Sum-rule bounds on the π polarizability of 3-fluoropyrrole

3-Fluoropyrrole, C₄H₄FN, is the planar ring NH–CH–C(F)–CH–CH, numbered 1 to 5 in that order, with F6 on C3. The ring atoms lie on a circle in the yz plane, with z pointing from its centre to N1 and numbers increasing from +z towards +y, and outside bonds are radial. It has N1–C2 = 1.37, C2–C3 = 1.38, C3–C4 = 1.42, C4–C5 = 1.39, C5–N1 = 1.37, C3–F6 = 1.33, N–H = 1.01 and C–H = 1.09 Å. Ĥ is the Coulomb Hamiltonian of 8 π electrons (36 more are frozen) in 6 orbitals: π₁² π₂² π₃² π₄² of Hartree–Fock (RHF) in cc-pVDZ, and the 2 virtual π combinations closest to the STO-3G space. Its rounded integrals define a finite-basis problem, not the continuum one. Energies are in Eh, with totals counted from E(RHF) = −307.674 Eh. The Fock levels are π₁ −0.682 (83% on F6), π₂ −0.572 (49% on N1), π₃ −0.349 (40% on C4), π₄ −0.302 (40% on C2), π₅ 0.278 (34% on C5) and π₆ 0.359 (38% on C3). Percentages are uncertified weights of orbitals on atoms and, below, of vectors in excitations i → a of the RHF determinant (only the largest are listed).

ψ is the lowest of 105 ¹A′ states (in Cs). An excited state n, at ω above it, has strength s = |⟨n|Z|ψ⟩|², where Z sums the electrons' coordinates. Bound α_zz = 2Σs/ω, and likewise α_yy, in atomic units, from the sums m_k = Σsωᵏ, which are expectation values in ψ, and a sharp floor under ω. Bounds are rounded outwards. Widths are taken from the printed bounds; other table entries, intermediate steps and diagnostics use unrounded values.

Z takes ψ into 104 excited ¹A′ states, as 51% π₃ → π₅ and 40% π₄ → π₆. The lowest (44% π₃ → π₅) has ω ≥ Δ = 0.313. Both ψ and Δ come from an untimed diagonalization, and are then verified. The sums are m₀ = 3.82779, m₁ = 1.80056, m₂ = 0.870865 and m₃ = 0.438949. Putting every ω at Δ gives Unsöld's α_zz ≤ 2m₀/Δ = 7.6556/0.313 ≈ 24.5. The mean is a₁ = m₁/m₀ = 0.47039, so by convexity α_zz ≥ 7.6556/0.47039 ≈ 16.27. With the variance b₁² = m₂/m₀ − a₁² ≈ 0.00624, the worst case is a 2×2 matrix with elements a₁, b₁ and a* that has one level at Δ. That needs a* = 0.313 + 0.00624/(0.47039 − 0.313) ≈ 0.353, so α_zz ≤ 7.6556/(0.47039 − 0.00624/0.3527) ≈ 16.92. From m₃ the true element is a₂ ≈ 0.7558, and 7.6556/(0.47039 − 0.00624/0.7558) ≈ 16.565 is a lower bound again. In general the sums through m_2k fix k Lanczos steps, and α_zz = 2m₀/(a₁ − b₁²/(a₂ − b₂²/…)). As the derivatives of 1/ω alternate in sign, this is too low when cut off after a_k (Gauss), and too high when closed by the a* that puts a pole at Δ (Radau):
k | a_k | b_k | a* | α_zz ≥ | ≤ | width/middle
1 | 0.4704 | 0.07901 | 0.3527 | 16.27 | 16.92 | 3.9%
2 | 0.7558 | 0.2391 | 0.4548 | 16.565 | 16.626 | 0.37%
3 | 0.9716 | 0.4931 | 0.7835 | 16.590 | 16.605 | 0.090%
4 | 1.427 | 0.6601 | 0.9906 | 16.5966 | 16.6004 | 0.023%

The 4 steps take 0.5 ms. At k = 2, Gauss puts the rounded strengths 3.588 at 0.450 and 0.239 at 0.776, and Radau 0.236 at 0.313, 3.494 at 0.469 and 0.098 at 0.899. The uncertified spectrum's main lines are 0.0761 at 0.314 (44% π₃ → π₅), 3.09 at 0.446 (36% π₃ → π₅) and 0.422 at 0.531 (52% π₂ → π₅). Radau's pole at Δ gives 9.1% of its bound, but the real level only 2.9% of α_zz. The upper side has 43% of the unrounded slack. The oscillator strengths sum to 2m₁ = 3.60, against 8 active electrons.

Y takes ψ into 104 excited ¹A′ states, as 56% π₄ → π₅ and 33% π₃ → π₆. The lowest (44% π₃ → π₅) has ω ≥ Δ = 0.313. Here m₀ = 3.003, so α_yy ≤ 6.005/0.313 ≈ 19.2, and then:
k | a_k | b_k | a* | α_yy ≥ | ≤ | width/middle
1 | 0.4615 | 0.08583 | 0.3626 | 13.01 | 13.62 | 4.6%
2 | 0.8008 | 0.3140 | 0.5379 | 13.276 | 13.357 | 0.61%
3 | 1.023 | 0.4574 | 0.7444 | 13.313 | 13.330 | 0.13%

By each table's last row, the difference α_zz − α_yy lies in [3.2666, 3.2874], and its sign is settled at k = 1. At a frequency ν < 0.313, 2/ω becomes 1/(ω − ν) + 1/(ω + ν). At k = 4, the ν² coefficient of α_zz lies in [81.22, 81.64], and α_zz(ν) in:
ν | k = 1 | k = 2 | k = 4
0.094 | [16.95, 17.83] | [17.302, 17.401] | [17.3481, 17.3567]
0.19 | [19.4, 21.8] | [20.06, 20.45] | [20.191, 20.251]
0.28 | [25.2, 41.9] | [26.7, 31.0] | [27.2, 28.6]